Temple's bound as a function of the coupling for a Coulomb-plus-linear potential in three dimensions

(a) A particle in three dimensions has H = −∇² + V with V = −4/r + gP and P = r (ħ²/2m = 1). E₀ is its lowest energy. Enclose E₀ by explicit functions of a small g ≥ 0.
(b) A particle in three dimensions has H = −∇² + V with V = −8/r + gP and P = r (ħ²/2m = 1). E₀ is its lowest energy with angular momentum ℓ = 1. The rest is as in (a).
(c) A particle in three dimensions has H = −∇² + V with V = −16/r + gP and P = r (ħ²/2m = 1). E₀ is its lowest energy with angular momentum ℓ = 3. The rest is as in (a).

Bounds are rounded outwards (lower ones down, upper ones up). Percentage gaps come from the rounded numbers as printed.

(a) The ground state has no node, so work among radial states. Here ∇²ψ = ψ″ + 2ψ′/r, with weight r².

At g = 0, φ = e^(−2r) has energy −4 and the next level is −1. As P ≥ 0, the next level stays at or above −1. Averaging over the normalized φ², ⟨rⁿ⁺¹⟩/⟨rⁿ⟩ = (n + 3)/4, so ⟨r⟩ = 3/4, ⟨r²⟩ = 3/4, ⟨r³⟩ = 15/16, ⟨r⁴⟩ = 45/32, ⟨r⁵⟩ = 315/128 and ⟨r⁶⟩ = 315/64. Then
  ⟨P⟩ = ⟨r⟩ = 3/4
  ⟨P²⟩ = ⟨r²⟩ = 3/4
so for g < 4, Temple's inequality puts E₀ between η = 3g/4 − 4 and η − (3/16)g²/(3 − 3g/4).

The state ψ = (1 + gh)φ with h = 3/32 − r²/8 has ⟨h⟩ = 0 and cancels the first order, leaving (H − η)ψ = g²Rφ with R = (P − 3/4)h = −r³/8 + 3r²/32 + 3r/32 − 9/128. Here
  ⟨h²⟩ = ⟨r⁴/64 − 3r²/128 + 9/1024⟩ = 45/2048 − 9/512 + 9/1024 = 27/2048
  ⟨R⟩ = ⟨−r³/8 + 3r²/32 + 3r/32 − 9/128⟩ = −15/128 + 9/128 + 9/128 − 9/128 = −3/64
  ⟨hR⟩ = ⟨r⁵/64 − 3r⁴/256 − 3r³/128 + 9r²/512 + 9r/1024 − 27/4096⟩ = 315/8192 − 135/8192 − 45/2048 + 27/2048 + 27/4096 − 27/4096 = 27/2048
  ⟨R²⟩ = ⟨r⁶/64 − 3r⁵/128 − 15r⁴/1024 + 9r³/256 − 9r²/2048 − 27r/2048 + 81/16384⟩ = 315/4096 − 945/16384 − 675/32768 + 135/4096 − 27/8192 − 81/8192 + 81/16384 = 765/32768
So the squared norm is N = 1 + 27g²/2048, and the form of H − η is q = 27g³/2048 − 3g²/64. With Δ = 3 − 3g/4, Temple's inequality reads (Δq − g⁴⟨R²⟩)/(ΔN − q) ≤ E₀ − η ≤ q/N while ΔN > q, that is
  (−9g²/64 + 153g³/2048 − 1089g⁴/32768)/(3 − 3g/4 + 177g²/2048 − 189g³/8192) ≤ E₀ − η ≤ (27g³/2048 − 3g²/64)/(1 + 27g²/2048)
Both sides start with the second-order term −3g²/64.

At three couplings, the last bounds on E₀ and their gap as a share of the second-order term are
g | lower | upper | numerical (uncertified) | size of that term | gap
1/3 | −3.754810 | −3.754713 | −3.754783 | 0.00521 | 1.9%
1 | −3.2929 | −3.2832 | −3.2876 | 0.0469 | 21%
2 | −2.799 | −2.577 | −2.629 | 0.188 | 118%

(b) Writing ψ = rYf(r), with Y a spherical harmonic, makes f a radial function in 5 dimensions, with ∇²f = f″ + 4f′/r and weight r⁴.

At g = 0, φ = e^(−2r) has energy −4 and the next level is −16/9. As P ≥ 0, the next level stays at or above −16/9. Averaging over the normalized φ², ⟨rⁿ⁺¹⟩/⟨rⁿ⟩ = (n + 5)/4, so ⟨r⟩ = 5/4, ⟨r²⟩ = 15/8, ⟨r³⟩ = 105/32, ⟨r⁴⟩ = 105/16, ⟨r⁵⟩ = 945/64 and ⟨r⁶⟩ = 4725/128. Then
  ⟨P⟩ = ⟨r⟩ = 5/4
  ⟨P²⟩ = ⟨r²⟩ = 15/8
so for g < 16/9, Temple's inequality puts E₀ between η = 5g/4 − 4 and η − (5/16)g²/(20/9 − 5g/4).

The state f = (1 + gh)φ with h = 15/64 − r²/8 has ⟨h⟩ = 0 and cancels the first order, leaving (H − η)f = g²Rφ with R = (P − 5/4)h = −r³/8 + 5r²/32 + 15r/64 − 75/256. Here
  ⟨h²⟩ = ⟨r⁴/64 − 15r²/256 + 225/4096⟩ = 105/1024 − 225/2048 + 225/4096 = 195/4096
  ⟨R⟩ = ⟨−r³/8 + 5r²/32 + 15r/64 − 75/256⟩ = −105/256 + 75/256 + 75/256 − 75/256 = −15/128
  ⟨hR⟩ = ⟨r⁵/64 − 5r⁴/256 − 15r³/256 + 75r²/1024 + 225r/4096 − 1125/16384⟩ = 945/4096 − 525/4096 − 1575/8192 + 1125/8192 + 1125/16384 − 1125/16384 = 195/4096
  ⟨R²⟩ = ⟨r⁶/64 − 5r⁵/128 − 35r⁴/1024 + 75r³/512 − 75r²/2048 − 1125r/8192 + 5625/65536⟩ = 4725/8192 − 4725/8192 − 3675/16384 + 7875/16384 − 1125/16384 − 5625/32768 + 5625/65536 = 6675/65536
So the squared norm is N = 1 + 195g²/4096, and the form of H − η is q = 195g³/4096 − 15g²/128. With Δ = 20/9 − 5g/4, Temple's inequality reads (Δq − g⁴⟨R²⟩)/(ΔN − q) ≤ E₀ − η ≤ q/N while ΔN > q, that is
  (−25g²/96 + 775g³/3072 − 10575g⁴/65536)/(20/9 − 5g/4 + 685g²/3072 − 1755g³/16384) ≤ E₀ − η ≤ (195g³/4096 − 15g²/128)/(1 + 195g²/4096)
Both sides start with the second-order term −15g²/128.

At three couplings, the last bounds on E₀ and their gap as a share of the second-order term are
g | lower | upper | numerical (uncertified) | size of that term | gap
1/6 | −3.794732 | −3.794697 | −3.794722 | 0.00326 | 1.1%
1/2 | −3.4017 | −3.3980 | −3.3997 | 0.0293 | 13%
1 | −2.906 | −2.816 | −2.837 | 0.117 | 77%

(c) Writing ψ = r³Yf(r), with Y a spherical harmonic, makes f a radial function in 9 dimensions, with ∇²f = f″ + 8f′/r and weight r⁸.

At g = 0, φ = e^(−2r) has energy −4 and the next level is −64/25. As P ≥ 0, the next level stays at or above −64/25. Averaging over the normalized φ², ⟨rⁿ⁺¹⟩/⟨rⁿ⟩ = (n + 9)/4, so ⟨r⟩ = 9/4, ⟨r²⟩ = 45/8, ⟨r³⟩ = 495/32, ⟨r⁴⟩ = 1485/32, ⟨r⁵⟩ = 19305/128 and ⟨r⁶⟩ = 135135/256. Then
  ⟨P⟩ = ⟨r⟩ = 9/4
  ⟨P²⟩ = ⟨r²⟩ = 45/8
so for g < 16/25, Temple's inequality puts E₀ between η = 9g/4 − 4 and η − (9/16)g²/(36/25 − 9g/4).

The state f = (1 + gh)φ with h = 45/64 − r²/8 has ⟨h⟩ = 0 and cancels the first order, leaving (H − η)f = g²Rφ with R = (P − 9/4)h = −r³/8 + 9r²/32 + 45r/64 − 405/256. Here
  ⟨h²⟩ = ⟨r⁴/64 − 45r²/256 + 2025/4096⟩ = 1485/2048 − 2025/2048 + 2025/4096 = 945/4096
  ⟨R⟩ = ⟨−r³/8 + 9r²/32 + 45r/64 − 405/256⟩ = −495/256 + 405/256 + 405/256 − 405/256 = −45/128
  ⟨hR⟩ = ⟨r⁵/64 − 9r⁴/256 − 45r³/256 + 405r²/1024 + 2025r/4096 − 18225/16384⟩ = 19305/8192 − 13365/8192 − 22275/8192 + 18225/8192 + 18225/16384 − 18225/16384 = 945/4096
  ⟨R²⟩ = ⟨r⁶/64 − 9r⁵/128 − 99r⁴/1024 + 405r³/512 − 405r²/1024 − 18225r/8192 + 164025/65536⟩ = 135135/16384 − 173745/16384 − 147015/32768 + 200475/16384 − 18225/8192 − 164025/32768 + 164025/65536 = 43605/65536
So the squared norm is N = 1 + 945g²/4096, and the form of H − η is q = 945g³/4096 − 45g²/128. With Δ = 36/25 − 9g/4, Temple's inequality reads (Δq − g⁴⟨R²⟩)/(ΔN − q) ≤ E₀ − η ≤ q/N while ΔN > q, that is
  (−81g²/160 + 5751g³/5120 − 77625g⁴/65536)/(36/25 − 9g/4 + 3501g²/5120 − 12285g³/16384) ≤ E₀ − η ≤ (945g³/4096 − 45g²/128)/(1 + 945g²/4096)
Both sides start with the second-order term −45g²/128.

At three couplings, the last bounds on E₀ and their gap as a share of the second-order term are
g | lower | upper | numerical (uncertified) | size of that term | gap
1/16 | −3.8606973 | −3.8606907 | −3.8606953 | 0.00137 | 0.48%
1/6 | −3.63405 | −3.63364 | −3.63385 | 0.00977 | 4.2%
1/3 | −3.2897 | −3.2797 | −3.2826 | 0.0391 | 26%